Choosing moments to bound the energy of a seven-site cluster with nine bonds in the attractive Hubbard model

The seven sites have one orbital each, and the nine bonds are 1–2–3–4–5, 6–7, 1–3, 2–5, 4–6 and 4–7. The Hamiltonian is H = −t Σ hᵢⱼ + U Σ nᵢ↑nᵢ↓, where hᵢⱼ = Σσ (c†ᵢσ cⱼσ + h.c.) hops along a bond. Here t = 1 and U = −2, so energies are in units of t.

E₀ is the lowest energy of this finite lattice model with five electrons. Which of 11 families of constraints raise a lower bound on it most?

Bounds are rounded outwards (lower ones down, upper ones up), and in the table of candidates, shares between 1.5% and 2% are rounded down. Unless stated otherwise, gaps and percentages come from the printed numbers.

The one-electron levels are −2.718, −1.738, −0.373, 0.428, 1, 1.210 and 2.192, so five free electrons leave an open shell, with one in the orbital at −0.373, at a total of −9.29. With the interaction, the best determinant found gives E₀ ≤ −10.91368, and a Lanczos vector of spin 1/2 over 735 determinants gives E₀ ≤ −11.21193. Their difference, 0.29825, serves as the correlation energy.

A ground state chosen with total Sᶻ = ½ makes the matrix ⟨A†B⟩ positive semidefinite for A, B in any list of operators, and has ⟨A†(Σnᵢ − 5)⟩ = ⟨A†(Sᶻ − ½)⟩ = 0, so the least ⟨H⟩ under these conditions is a lower bound. The first list has 1, cᵢσ, nᵢ, nᵢ↑nᵢ↓, cᵢ↑cᵢ↓, the spins Sᵢ and their adjoints. Operators that lead to an impossible sector are set to annihilate the state. Averaging over the symmetry (6↔7) leaves 223 unknown moments, and the bound is −13.28552, which up to rounding is the free value plus U for two pairs. No state has the optimal moments found. They make site 4 empty, single and double with probabilities p₀ = 0.610, p₁ = 0.017 and p₂ = 0.373, for which Cauchy–Schwarz limits √(⟨h₃₄⟩² + ⟨h₄₅⟩² + ⟨h₄₆⟩² + ⟨h₄₇⟩²) to √(8p₁)(√p₀ + √p₂) = 0.51, yet they have √(0.427² + 0.809² + 1.184² + 1.184²) = 1.91.

At site 2 the equations of motion are
  [c₂↑, H] = −c₁↑ − c₃↑ − c₅↑ − 2n₂↓c₂↑,
  [n₂↓c₂↑, H] = −2n₂↓c₂↑ − (n₂↓c₁↑ − S⁻₂c₁↓ + c†₁↓c₂↑c₂↓) − (n₂↓c₃↑ − S⁻₂c₃↓ + c†₃↓c₂↑c₂↓) − (n₂↓c₅↑ − S⁻₂c₅↓ + c†₅↓c₂↑c₂↓).
They suggest some of these 11 candidates, each taken together with adjoints, spin-rotated images and i ↔ j:
- Hubbard operators: nᵢ↓cᵢ↑ on the 7 sites
- bond hops: c†ᵢσ cⱼσ′ on the 9 bonds
- bond pairs: cᵢσ cⱼσ′ on the 9 bonds
- charge-dressed electrons: nᵢcⱼ↑ on the 9 bonds
- pair-dressed holes: c†ⱼ↓cᵢ↑cᵢ↓ on the 9 bonds
- spin-3/2 operators: S⁺ᵢcⱼ↓ on the 9 bonds
- spin-dressed Hubbard operators: Sᶻᵢ(nⱼ↓ − ½)cⱼ↑ + S⁻ᵢ(nⱼ↑ − ½)cⱼ↓ on the 9 bonds
- distant pair dressings: c†ₖ↓cᵢ↑cᵢ↓ on the 8 pairs i, k two bonds apart
- distant pairs: cᵢσ cₖσ′ on the 8 pairs i, k two bonds apart
- two-site density matrices: ρ ⪰ 0 on the 9 bonds
- three-site density matrices: ρ ⪰ 0 on the 12 connected triples

Each round tries every candidate left. The table gives the share of the remaining gap that it closes, and the best is kept. A row ends when its family is kept. We stop after five rounds. Figures for sets whose bounds aren't printed use unrounded values.

candidate | round 1 | round 2 | round 3 | round 4 | round 5
Hubbard operators | 86%
bond hops | 80% | 41% | 34% | 18% | 13%
bond pairs | 0% | 0% | 7% | 2% | 0.4%
charge-dressed electrons | 0% | 59% | 53%
pair-dressed holes | 0% | 53% | 49% | 47%
spin-3/2 operators | 1% | 7% | 27% | 25% | 26%
spin-dressed Hubbard operators | 14% | 15% | 18% | 14% | 16%
distant pair dressings | 0% | 27% | 29% | 24% | 37%
distant pairs | 0% | 0% | 1.5% | 0.3% | 0.2%
two-site density matrices | 64% | 35% | 0% | 0% | 0%
three-site density matrices | 85% | 68%

round | added | moments | largest block | seconds for the kept set | E₀ ≥ | gap/correlation energy
1 | Hubbard operators | 317 | 17 | 0.1 | −11.50994 | 100%
2 | three-site density matrices | 1898 | 17 | 6.3 | −11.30873 | 32%
3 | charge-dressed electrons | 2086 | 27 | 6.1 | −11.25765 | 15%
4 | pair-dressed holes | 2478 | 42 | 10 | −11.23599 | 8.1%
5 | distant pair dressings | 3057 | 54 | 14 | −11.22706 | 5.1%

The charge-dressed electrons work together with the Hubbard operators: they raise the bound by under 0.001 in round 1, but by 0.174 in round 2. Once the Hubbard operators are in, the gain from three-site density matrices falls from 1.771 to 0.20121. Leaving one family out of the final set multiplies its gap by 5.3 (Hubbard operators), 2.0 (three-site density matrices), 2.3 (charge-dressed electrons), 2.3 (pair-dressed holes) and 1.59 (distant pair dressings).

Here are some uncertified moments of the optima found, beside the symmetry-averaged trial state's. Spin correlations are left out where the energy needn't fix them yet.

moment | round 1 | round 2 | round 5 | trial state
⟨n₁⟩ | 0.692 | 0.737 | 0.750 | 0.747
⟨n₂⟩ | 0.750 | 0.743 | 0.737 | 0.739
⟨n₃⟩ | 0.668 | 0.632 | 0.619 | 0.614
⟨n₄⟩ | 0.819 | 0.825 | 0.815 | 0.812
⟨n₅⟩ | 0.797 | 0.798 | 0.803 | 0.805
⟨n₁↑n₁↓⟩ | 0.194 | 0.193 | 0.188 | 0.184
⟨n₂↑n₂↓⟩ | 0.218 | 0.192 | 0.178 | 0.177
⟨n₃↑n₃↓⟩ | 0.185 | 0.149 | 0.136 | 0.132
⟨n₄↑n₄↓⟩ | 0.243 | 0.219 | 0.209 | 0.207
⟨n₅↑n₅↓⟩ | 0.218 | 0.147 | 0.135 | 0.130
⟨h₁₂⟩ | 1.007 | 1.013 | 1.033 | 1.038
⟨h₁₃⟩ | 1.175 | 1.178 | 1.203 | 1.212
⟨h₂₃⟩ | 0.973 | 1.020 | 1.049 | 1.057
⟨h₂₅⟩ | 0.911 | 0.897 | 0.895 | 0.898
⟨h₃₄⟩ | 0.494 | 0.470 | 0.395 | 0.373
⟨S₁·S₂⟩ | – | −0.072 | −0.078 | −0.078
⟨S₁·S₃⟩ | – | −0.095 | −0.101 | −0.102
⟨S₂·S₃⟩ | – | −0.069 | −0.080 | −0.083
⟨S₂·S₅⟩ | – | −0.050 | −0.050 | −0.048

The mean occupations per one-electron orbital, each rounded on its own, are:

level | round 1 | round 2 | round 5 | trial state
−2.718 | 1.959 | 1.968 | 1.958 | 1.958
−1.738 | 1.820 | 1.896 | 1.933 | 1.942
−0.373 | 0.976 | 0.970 | 0.985 | 0.988
0.428 | 0.174 | 0.089 | 0.047 | 0.034
1.000 | 0.040 | 0.031 | 0.029 | 0.028
1.210 | 0.023 | 0.038 | 0.031 | 0.029
2.192 | 0.008 | 0.009 | 0.018 | 0.020

With the multipliers checked in interval arithmetic, the families kept give −11.22706 ≤ E₀ ≤ −11.21193. For other values of U, here is the bracket with the first list and Hubbard operators, and the share of it that one more family closes. Families that would need 1800 moments or more in the original model are left out.

U | −8 | 1 | 2 | 4 | 8 | 16
E₀ ≤ | −20.344 | −8.564 | −7.982 | −7.138 | −6.207 | −5.466
E₀ ≥ | −21.713 | −8.610 | −8.121 | −7.480 | −6.834 | −6.329
bond hops | 15% | 25% | 27% | 27% | 25% | 22%
bond pairs | 0% | 0% | 0% | 0% | 1% | 1%
charge-dressed electrons | 38% | 63% | 61% | 56% | 51% | 50%
pair-dressed holes | 37% | 47% | 42% | 35% | 24% | 14%
spin-3/2 operators | 6% | 10% | 10% | 10% | 9% | 6%
spin-dressed Hubbard operators | 9% | 34% | 36% | 39% | 46% | 55%
distant pair dressings | 14% | 25% | 22% | 17% | 10% | 5%
distant pairs | 0% | 0% | 0% | 0% | 0% | 0%
two-site density matrices | 37% | 20% | 20% | 27% | 37% | 42%